Sum-rule bounds on the polarizability of phosphine

Phosphine, PH₃, has three equal bonds from P, spaced evenly about the z axis at the polar angle ∠HPz, one of them in the yz plane. It has P–H = 1.43 Å and ∠HPz = 57°. Ĥ is the Coulomb Hamiltonian of 8 electrons (10 more are frozen) in 8 orbitals: 4a₁² 2e⁴ 5a₁² of Hartree–Fock (RHF) in aug-cc-pVDZ, and the 4 virtual combinations spanning their coupled response to an electric field along z. Its rounded integrals define a finite-basis problem, not the continuum one. Energies are in Eh, with totals counted from E(RHF) = −342.472 Eh. The Fock levels are 4a₁ −0.854 (63% on P), 2e −0.517 (58% on H), 5a₁ −0.389 (86% on P), v₁ 0.175, v₂ 0.195 and v₃ 0.407. Percentages are uncertified weights of orbitals on sets of like atoms and, below, of vectors in excitations i → a of the RHF determinant (only the largest are listed).

ψ is the lowest of 924 ¹A′ states (in Cs). An excited state n, at ω above it, has strength s = |⟨n|Z|ψ⟩|², where Z sums the electrons' coordinates. Bound α_zz = 2Σs/ω in atomic units, from the sums m_k = Σsωᵏ, which are expectation values in ψ, and a sharp floor under ω. Bounds are rounded outwards. Widths are taken from the printed bounds; other table entries, intermediate steps and diagnostics use unrounded values.

Z takes ψ into 923 excited ¹A′ states, as 51% 5a₁ → v₁ and 44% 2e → v₂. The lowest (92% 5a₁ → v₁) has ω ≥ Δ = 0.330. Both ψ and Δ come from an untimed diagonalization, and are then verified. The sums are m₀ = 6.72599, m₁ = 3.04335, m₂ = 1.46197 and m₃ = 0.751091. Putting every ω at Δ gives Unsöld's α_zz ≤ 2m₀/Δ = 13.452/0.330 ≈ 40.8. The mean is a₁ = m₁/m₀ = 0.45248, so by convexity α_zz ≥ 13.452/0.45248 ≈ 29.7. With the variance b₁² = m₂/m₀ − a₁² ≈ 0.01263, the worst case is a 2×2 matrix with elements a₁, b₁ and a* that has one level at Δ. That needs a* = 0.330 + 0.01263/(0.45248 − 0.330) ≈ 0.4331, so α_zz ≤ 13.452/(0.45248 − 0.01263/0.4331) ≈ 31.8. From m₃ the true element is a₂ ≈ 0.6024, and 13.452/(0.45248 − 0.01263/0.6024) ≈ 31.17 is a lower bound again. In general the sums through m_2k fix k Lanczos steps, and α_zz = 2m₀/(a₁ − b₁²/(a₂ − b₂²/…)). As the derivatives of 1/ω alternate in sign, this is too low when cut off after a_k (Gauss), and too high when closed by the a* that puts a pole at Δ (Radau):
k | a_k | b_k | a* | α_zz ≥ | ≤ | width/middle
1 | 0.4525 | 0.1124 | 0.4331 | 29.7 | 31.8 | 6.8%
2 | 0.6024 | 0.3365 | 0.9985 | 31.17 | 31.53 | 1.1%
3 | 1.397 | 0.5268 | 1.026 | 31.410 | 31.480 | 0.22%
4 | 1.505 | 0.7252 | 1.428 | 31.453 | 31.472 | 0.060%
5 | 1.854 | 0.7145 | 1.527 | 31.4660 | 31.4698 | 0.012%

The 5 steps take 5 ms. At k = 2, Gauss puts the rounded strengths 5.229 at 0.392 and 1.496 at 0.663, and Radau 2.702 at 0.330, 3.985 at 0.528 and 0.039 at 1.195. The uncertified spectrum's main lines are 2.43 at 0.330 (92% 5a₁ → v₁), 3.00 at 0.480 (70% 2e → v₂) and 0.992 at 0.584 (63% 5a₁ → v₃). Radau's pole at Δ gives 52% of its bound, and the real level 47% of α_zz. The upper side has 17% of the unrounded slack. The oscillator strengths sum to 2m₁ = 6.09, against 8 active electrons.

For comparison, coupled Hartree–Fock with all electrons and all of aug-cc-pVDZ gives α_zz = 30.0 (uncertified). At a frequency ν < 0.330, 2/ω becomes 1/(ω − ν) + 1/(ω + ν). At k = 5, the ν² coefficient of α_zz lies in [200.53, 201.04], and α_zz(ν) in:
ν | k = 1 | k = 2 | k = 5
0.099 | [31.2, 34.1] | [33.08, 33.70] | [33.587, 33.598]
0.2 | [36.9, 44.6] | [40.9, 43.6] | [43.05, 43.17]
0.3 | [53.0, 126.0] | [69.8, 116.8] | [102.6, 111.1]

Changing ∠HPz from 57°, with new orbitals:
∠HPz | Δ | m₀ | a₁ | b₁ | α_zz at k = 1 | at k = 5
65° | 0.308 | 6.643 | 0.4478 | 0.137 | [29.6, 32.8] | [32.5392, 32.5426]
75° | 0.278 | 6.762 | 0.4310 | 0.163 | [31.3, 36.4] | [36.1497, 36.1526]
85° | 0.259 | 7.045 | 0.4131 | 0.179 | [34.1, 41.0] | [40.6302, 40.6335]

So α_zz rises at each step from 57° to 85°.